The vertical singlet–triplet gap of [CH₂CHCHCHCHNH₂]⁺, by partitioning

C₅H₈N⁺ is the planar all-trans zigzag CH₂–CH–CH–CH–CH–NH₂, numbered 1 to 6 in that order. Its chain bonds lie in the yz plane at ±30° to +y, with the even atoms towards +z, and all its angles are 120°. It has C1–C2 = 1.36, C2–C3 = 1.44, C3–C4 = 1.38, C4–C5 = 1.41, C5–N6 = 1.32, C–H = 1.09 and N–H = 1.01 Å. Ĥ is the Coulomb Hamiltonian of 6 π electrons (38 more are frozen) in 6 orbitals: π₁² π₂² π₃² of Hartree–Fock (RHF) in cc-pVDZ, and the 3 virtual π combinations closest to the STO-3G space. Its rounded integrals define a finite-basis problem, not the continuum one. Energies are in mEh, with totals counted from E(RHF) = −248.218 Eh. The Fock levels are π₁ −723 (56% on N6), π₂ −611, π₃ −496 (31% on C4), π₄ −67 (34% on C3), π₅ 103 and π₆ 218 (30% on C3). Percentages are uncertified weights of orbitals on atoms and, below, of vectors in excitations i → a of the RHF determinant (only the largest are listed). The active orbitals are then relaxed to minimize the mean energy of the two states below (CASSCF), and keep their names.

Bound G = E(triplet) − E(singlet) between the lowest states of each spin in these orbitals (labels in Cs), from growing sets of perturbatively selected configurations. Bounds are rounded outwards. Widths are taken from the printed bounds; other table entries, intermediate steps and diagnostics use unrounded values.

As an exception, the bounds on G come from the printed bounds on the two energies. The Ritz bound U is rounded up.

Each set starts from the heaviest configuration in its spin's lowest state, as found by an untimed diagonalization. The kept configurations give a Ritz bound U, with residual r. Replacing Ĥ's block among the others by anything smaller gives a lower bound, as a small Schur complement. Two choices are a flat floor q, and a scaled diagonal U + κ(D − U), with D each configuration's mean energy. The best q and κ are found from that whole block, and proved by Cholesky factorizations. For small r, the scaled bound is usually about U − e₂/κ, where e₂ = Σr²/(D − U) is the second-order correction.

The singlet (175 ¹A′ states) starts from RHF's occupations. Its largest second-order terms are 6.78 (π₃² → π₄²), 5.63 (π₂ π₃ → π₅ π₆) and 5.12 (π₂² → π₄²). With a residual norm of 214.64 and q = 147, the flat bound is 75.11 − √(71.89² + 214.64²) ≈ −151.3.
kept | ms | U | ‖r‖ | q | flat bound | e₂ | κ | scaled bound | state that limits κ
1 | 9 | 3.3 | 215 | 147 | −151.3 | 51.9 | 0.25 | −125.3 | 21% π₃² → π₄²
3 | 8 | −6.6 | 205 | 150 | −150.6 | 42.8 | 0.36 | −102.7 | 21% π₃ → π₄
9 | 8 | −22.9 | 178 | 158 | −149.8 | 30.9 | 0.39 | −98.3 | 18% π₃ → π₄
21 | 9 | −44.6 | 123 | 184 | −111.8 | 13.4 | 0.45 | −75.9 | 18% π₁ → π₄
43 | 10 | −57.8 | 77.9 | 383 | −76.2 | 4.05 | 0.54 | −66.9 | 9.2% π₁ π₃² → π₄² π₆
79 | 12 | −61.5 | 43.9 | 466 | −66.1 | 1.10 | 0.60 | −63.7 | 10% π₁ π₂ π₃ → π₄² π₅
With 43 kept, the scaled bound is 4.0 under the uncertified −62.884, and the flat one 13. Plain U − e₂ is no bound: with 1 kept it gives −48.6, above that −62.884.

The triplet (189 ³A′ states) starts from π₃ → π₄. Left outside is a state that is 55% π₂ → π₄, too low for a useful κ. With a residual norm of 204.78 and q = 114, the flat bound is 122.60 − √(8.60² + 204.78²) ≈ −82.4.
kept | ms | U | ‖r‖ | q | flat bound | e₂ | κ | scaled bound | state that limits κ
1 | 5 | 131.2 | 205 | 114 | −82.4 | – | – | – | 55% π₂ → π₄
3 | 10 | 108.4 | 201 | 200 | −57.1 | 59.5 | 0.23 | −28.2 | 18% π₂ π₃ → π₄²
9 | 9 | 86.6 | 182 | 219 | −54.8 | 36.9 | 0.33 | −9.2 | 49% π₁ → π₄
22 | 10 | 67.1 | 138 | 353 | −1.3 | 19.7 | 0.44 | 18.2 | 14% π₃² → π₄ π₆
52 | 15 | 54.6 | 110 | 498 | 22.0 | 11.1 | 0.55 | 30.9 | 8.0% π₁ π₃² → π₄ π₅ π₆
87 | 20 | 45.0 | 70.3 | 712 | 36.2 | 3.59 | 0.66 | 38.6 | 6.1% π₁ π₂ → π₅ π₆
With 52 kept, the scaled bound is 9.7 under the uncertified 40.572, and the flat one 19. Plain U − e₂ is no bound: with 3 kept it gives 48.9, above that 40.572. Ignoring the signs outside the kept 52, as Gershgorin's discs do, would cut κ from 0.55 to −0.23.

Row by row, with the better lower bound, G lies in [−85.7, 256.5], [−21.6, 211.1], [13.7, 184.9], [62.8, 143.0], [88.7, 121.5] and [100.1, 108.7]. The last is [2.72, 2.96] eV, with a width of 8.3% of the uncertified |G| = 103.5 mEh. In this space the singlet is lower, as row 3 is the first to show.

Varying C5–N6, with new orbitals and about 45% kept:
C5–N6 | singlet | energy | triplet | energy | G
1.20 Å | ¹A′, 89% RHF's occupations | [−51.1, −49.2] | ³A′, 74% π₃ → π₄ | [55.1, 61.8] | [104.3, 112.9]
1.32 Å | ¹A′, 89% RHF's occupations | [−63.7, −61.5] | ³A′, 75% π₃ → π₄ | [38.6, 45.0] | [100.1, 108.7]
1.50 Å | ¹A′, 89% RHF's occupations | [−25.7, −23.6] | ³A′, 79% π₃ → π₄ | [70.0, 75.0] | [93.6, 100.7]
1.60 Å | ¹A′, 89% RHF's occupations | [7.5, 9.7] | ³A′, 82% π₃ → π₄ | [101.0, 105.5] | [91.3, 98.0]